Counting the bound states of the well e^(−√r)

In the continuum in three dimensions, H = −∇² + V(r) (ħ = 1, mass ½), with V(r) = −8e^(−√r). For E = 0, −0.1 and −0.5, limit the number N(ℓ) of levels below E with angular momentum ℓ, and the total Σ(2ℓ + 1)N(ℓ).

Limits and their constants are rounded outwards to the digits shown (lower ones down, upper ones up), before being turned into whole counts. The tables' limits and the percentages come from the printed numbers.

In t = ln r, N(ℓ) counts the levels of −d²/dt² − q below −λ², where λ = ℓ + ½ and q = r²(E − V). At E = 0, q = 8r²e^(−√r), which peaks at r ≈ 16. As q ≤ 37.52 ≤ 6.5², only ℓ ≤ 5 can count (Hardy). Each nodal interval needs its own share of ∫q₊^p dt, where q₊ = max(q, 0) (Bargmann for p = 1, otherwise Glaser–Martin–Grosse–Thirring):
∫q₊ dt = 96, times 1/2, gives N ≤ 48.00/λ
∫q₊² dt = 2520, times 3/16, gives N ≤ 472.5/λ³
∫q₊⁴ dt = 638512875/256 ≈ 2494200, times 945/8192, gives N ≤ 287800/λ⁷
∫√q₊ dt = 16√2 ≈ 22.627, times 2/π, gives N ≤ 14.41, as V is monotonic (Calogero–Cohn)
Solvable wells in t, with y ∝ r^b, give both limits. Pöschl and Teller's c + Ay/(1 + y)² has ⌈(√(A + b²/4) − 2√(λ² − c))/b − ½⌉ levels. A negative count means none. Interval arithmetic proves:
(a) Aimed at ℓ = 4, y = r/15 allows q ≥ −30.6 + 268y/(1 + y)², so N ≥ ⌈15.878 − 2√(λ² + 30.6)⌉.
(b) Aimed at ℓ = 0, y = (r/12)^(3/2) allows q ≥ −2.21 + 140y/(1 + y)², so N ≥ ⌈7.403 − 4√(λ² + 2.21)/3⌉.
(c) Aimed at ℓ = 4, y = (r/15)^(3/2) allows q ≤ 1.66 + 148y/(1 + y)², so N ≤ ⌈7.626 − 4√(λ² − 1.66)/3⌉ for λ² > 1.66.
(d) Aimed at ℓ = 0, y = (r/14)^(3/2) allows q ≤ 0.08 + 164y/(1 + y)², so N ≤ ⌈8.053 − 4√(λ² − 0.08)/3⌉.
The table has the three integral limits that depend on λ, which are to be rounded down, and the lettered ones, which are to be rounded up. Then come the range that all the limits prove, Calogero and Cohn's included, and the true N from a validated node count.
ℓ | p=1 | p=2 | p=4 | (a) | (b) | (c) | (d) | proved | N
0 | 96.0 | 3780 | 36900000 | 4.76 | 5.31 | none | 7.51 | 6–8 | 7
1 | 32.0 | 140 | 16900 | 4.41 | 4.58 | 6.61 | 6.09 | 5–7 | 6
2 | 19.2 | 30.3 | 472 | 3.73 | 3.52 | 4.77 | 4.75 | 4–5 | 5
3 | 13.8 | 11.1 | 44.8 | 2.78 | 2.33 | 3.29 | 3.41 | 3–4 | 4
4 | 10.7 | 5.19 | 7.71 | 1.61 | 1.08 | 1.88 | 2.07 | 2 | 2
5 | 8.73 | 2.84 | 1.90 | 0.27 | −0.20 | 0.50 | 0.73 | 1 | 1
The total, 107, is bracketed by 6 + 15 + 20 + 21 + 18 + 11 = 91 and 8 + 21 + 25 + 28 + 18 + 11 = 111. For ℓ ≤ 5, Bargmann alone allows 556, and all the integrals 259. Numerically, as λ rises from ½, N drops at λ ≈ 0.8918, 1.8478, 2.7154, 3.5289, 4.3047, 5.0520 and 5.7768. These have Σλ ≈ 24.1174 and Σλ³ ≈ 472.475, which are 50% and 99.99% of their Lieb–Thirring limits, 48.00 and 472.5.

At E = −0.1, q = 8r²e^(−√r) − 0.1r², which peaks at r ≈ 9.0 and vanishes at 19.2. As q ≤ 24.17 ≤ 5.5², only ℓ ≤ 4 can count. The integrals are about 42.755, 727.33, 300550 and 12.560, so N ≤ 21.38/λ, 136.4/λ³, 34680/λ⁷ and 7.996.
Morse's c + A(2y − y²) has ⌈(√A − √(λ² − c))/|b| − ½⌉ levels.
(a) Aimed at ℓ = 3, y = r/9 allows q ≥ −3.84 + 28(2y − y²), so N ≥ ⌈4.791 − √(λ² + 3.84)⌉.
(b) Aimed at ℓ = 0, y = r/9.7 allows q ≥ −1.66 + 23(2y − y²), so N ≥ ⌈4.295 − √(λ² + 1.66)⌉.
(c) Aimed at ℓ = 3, y = (r/7.9)^(5/2) allows q ≤ 5.56 + 84y/(1 + y)², so N ≤ ⌈3.200 − 4√(λ² − 5.56)/5⌉ for λ² > 5.56.
(d) Aimed at ℓ = 0, y = (r/6.3)² allows q ≤ 0.17 + 128y/(1 + y)², so N ≤ ⌈5.179 − √(λ² − 0.17)⌉.
ℓ | p=1 | p=2 | p=4 | (a) | (b) | (c) | (d) | proved | N
0 | 42.8 | 1100 | 4440000 | 2.76 | 2.91 | none | 4.90 | 3–5 | 4
1 | 14.3 | 40.5 | 2030 | 2.32 | 2.31 | none | 3.74 | 3–4 | 3
2 | 8.56 | 8.73 | 56.9 | 1.61 | 1.48 | 2.54 | 2.72 | 2–3 | 2
3 | 6.11 | 3.19 | 5.40 | 0.77 | 0.56 | 1.14 | 1.71 | 1–2 | 1
4 | 4.76 | 1.50 | 0.93 | −0.12 | −0.39 | 0.14 | 0.70 | 0 | 0
The total, 30, is bracketed by 3 + 9 + 10 + 7 = 29 and 5 + 12 + 15 + 14 = 46.

At E = −0.5, q = 8r²e^(−√r) − 0.5r², which peaks at r ≈ 4.2 and vanishes at 7.69. As q ≤ 9.36 ≤ 3.5², only ℓ ≤ 2 can count. The integrals are about 14.216, 92.081, 5647.2 and 6.8742, so N ≤ 7.108/λ, 17.27/λ³, 651.5/λ⁷ and 4.38.
(a) Aimed at ℓ = 0, y = (r/4.2)^(5/4) allows q ≥ −0.55 + 9.8(2y − y²), so N ≥ ⌈2.004 − 4√(λ² + 0.55)/5⌉.
(b) Aimed at ℓ = 0, y = r/4.6 allows q ≤ 0.02 + 9.5(2y − y²), so N ≤ ⌈2.583 − √(λ² − 0.02)⌉.
ℓ | p=1 | p=2 | p=4 | (a) | (b) | proved | N
0 | 14.3 | 139 | 83400 | 1.28 | 2.11 | 2–3 | 2
1 | 4.74 | 5.12 | 38.2 | 0.66 | 1.09 | 1–2 | 1
2 | 2.85 | 1.11 | 1.07 | −0.09 | 0.09 | 0–1 | 0
The total, 5, is bracketed by 2 + 3 = 5 and 3 + 6 + 5 = 14.